⁶¹Ni in the p3/2–f5/2–p1/2–g9/2 shell model with a surface delta force, spin 5/2

⁶¹Ni is modelled as five neutrons outside an inert ⁵⁶Ni core, in the finite basis of the orbits 1p3/2, 0f5/2, 1p1/2 and 0g9/2 at ε = 0, 0.8, 1.1 and 3.5 MeV. They interact only through the surface delta force −4πA δ(Ω₁₂), with all radial integrals set to 1 and A = 0.4 MeV. Bound E, the lowest of the 260 levels with spin I = 5/2 and either parity.

Bounds are rounded outwards (lower ones down, upper ones up). Gaps come from the printed numbers.

Some diagonal elements of the interaction V, in MeV:
p3/2–p3/2, J = 0, 2: −0.80, −0.16
p3/2–f5/2, J = 1…4: 0, −0.14, 0, −0.46
p3/2–p1/2, J = 1, 2: 0, −0.32
f5/2–f5/2, J = 0, 2, 4: −1.20, −0.27, −0.11
f5/2–p1/2, J = 2, 3: −0.48, 0
p1/2–p1/2, J = 0: −0.40
Between J = 0 pairs in p3/2, f5/2, p1/2, g9/2, V ≈ [−0.80, −0.98, −0.57, −1.26; −0.98, −1.20, −0.69, −1.55; −0.57, −0.69, −0.40, −0.89; −1.26, −1.55, −0.89, −2.00].

Average over all determinants of (p3/2)⁴ (f5/2)¹. Pair counts times means of the unrounded V are 6·(−0.267) for p3/2–p3/2 and 4·(−0.200) for p3/2–f5/2. With Σε = 0.8, this centroid, taken without regard to spin, is −1.60.

H is the sum over 10 pairs of V + (ε₁ + ε₂)/4, whose lowest eigenvalues are at least −3.568 (J = 0⁺), −1.315 (J = 2⁺), −0.415 (J = 4⁺) and 0.029 (J = 3⁻). So E ≥ 10·(−3.568) ≥ −35.68. By Sasaki's bound one pair state holds at most (5 − 1)/2 = 2 pairs, so filling the multiplets gives E ≥ 2·(−3.568) + 8·(−1.315) ≥ −17.66.

Minimizing ⟨H⟩ over two-body density matrices that obey necessary conditions gives a lower bound. Coupled to good angular momentum, the matrix has 65 entries, with ⟨I²⟩ = 35/4 (which fixes the spin only on average). D, Q and G require ⟨O†O⟩ ≥ 0 for O = aa, a†a† and a†a, and T1 and T2 require ⟨O†O + OO†⟩ ≥ 0 for a†a†a† and a†a†a, in blocks labelled by the rank and parity of O. Where a row's optimum clearly violates a block not yet imposed, one is named.
conditions | blocks, largest size | E ≥ | gap | violated eigenvalue | time
D | 13, 6 | −22.20 | 1008% | G(1⁺): −1.0 | 40 ms
DQ | 26, 6 | −22.20 | 1008% | G(1⁺): −1.0 | 60 ms
DG | 29, 9 | −4.95 | 80% | T2(3/2⁻): −0.12 | 90 ms
DQG | 42, 9 | −4.95 | 80% | T2(3/2⁻): −0.12 | 90 ms
+T1 | 63, 16 | −4.95 | 80% | T2(3/2⁻): −0.069 | 0.2 s
+T2 | 88, 50 | −4.73 | 68% | – | 0.9 s
From above, diagonalization in the better parity sector (999 states, 50 ms) gives −3.46. So −4.73 ≤ E ≤ −3.46 MeV, with the lower bound from the +T2 row, whose own certificate isn't printed. Gaps to that upper bound are shares of 1.86 MeV, the trial state's gain below the centroid.

In the trial state, the DQG certificate's squares make up its gap of 1.49 MeV (G 95%, D 5%). Of its 16 G blocks, these matter most. Listed, from unrounded values, are the lowest eigenvalue at the DQ optimum, the MeV lost if the block is dropped, its squares' value in the trial state, and the main transitions in its leading square.
block | eigenvalue | loss | value | transitions
(1⁺) | −1.02 | 2.8 | 0.34 | 69% g9/2→g9/2, 13% f5/2→f5/2, 7% f5/2→p3/2
(3⁺) | −1.02 | 0.67 | 0.48 | 93% g9/2→g9/2
(2⁻) | −0.47 | 0.11 | 0.14 | 88% g9/2→f5/2, 12% f5/2→g9/2
(3⁻) | −0.31 | 0.097 | 0.07 | 60% g9/2→p3/2, 31% g9/2→f5/2, 5% f5/2→g9/2
(2⁺) | −0.97 | 0.066 | 0.29 | 34% f5/2→p3/2, 24% p1/2→p3/2, 13% p3/2→f5/2
(4⁻) | −0.30 | 0.051 | 0.05 | 34% g9/2→p3/2, 32% g9/2→p1/2, 22% g9/2→f5/2
(5⁻) | −0.30 | 0.012 | 0.03 | 41% g9/2→f5/2, 38% g9/2→p1/2, 8% p1/2→g9/2

The orbits' occupations (uncertified), and the number of pairs in the fullest J = 0 state:
optimum | p3/2 | f5/2 | p1/2 | g9/2 | pairs
DQ | 1.36 | 1.80 | 0.62 | 1.22 | 7.08
DQG | 2.48 | 1.64 | 0.41 | 0.48 | 1.80
+T1 | 2.43 | 1.68 | 0.41 | 0.48 | 1.81
+T2 | 2.35 | 1.71 | 0.42 | 0.51 | 1.80
diagonalization | 2.54 | 1.86 | 0.32 | 0.29 | 1.38

The lowest level of each of these spins, with the same H, has these two lower bounds and upper bound:
I | DQG | +T2 | E ≤
1/2 | −5.17 | −5.06 | −3.35
3/2 | −5.09 | −4.95 | −3.52
5/2 | −4.95 | −4.73 | −3.46
7/2 | −4.74 | −4.41 | −1.92
9/2 | −4.44 | −3.99 | −1.58
11/2 | −4.05 | −3.46 | −1.41
13/2 | −3.57 | −2.82 | −0.05
These figures can't order I = 1/2, 5/2, 7/2 or 9/2 against I = 3/2. Above the I = 3/2 level, I = 11/2 lies at 0.06 to 3.54 and I = 13/2 lies at 0.70 to 4.90 MeV.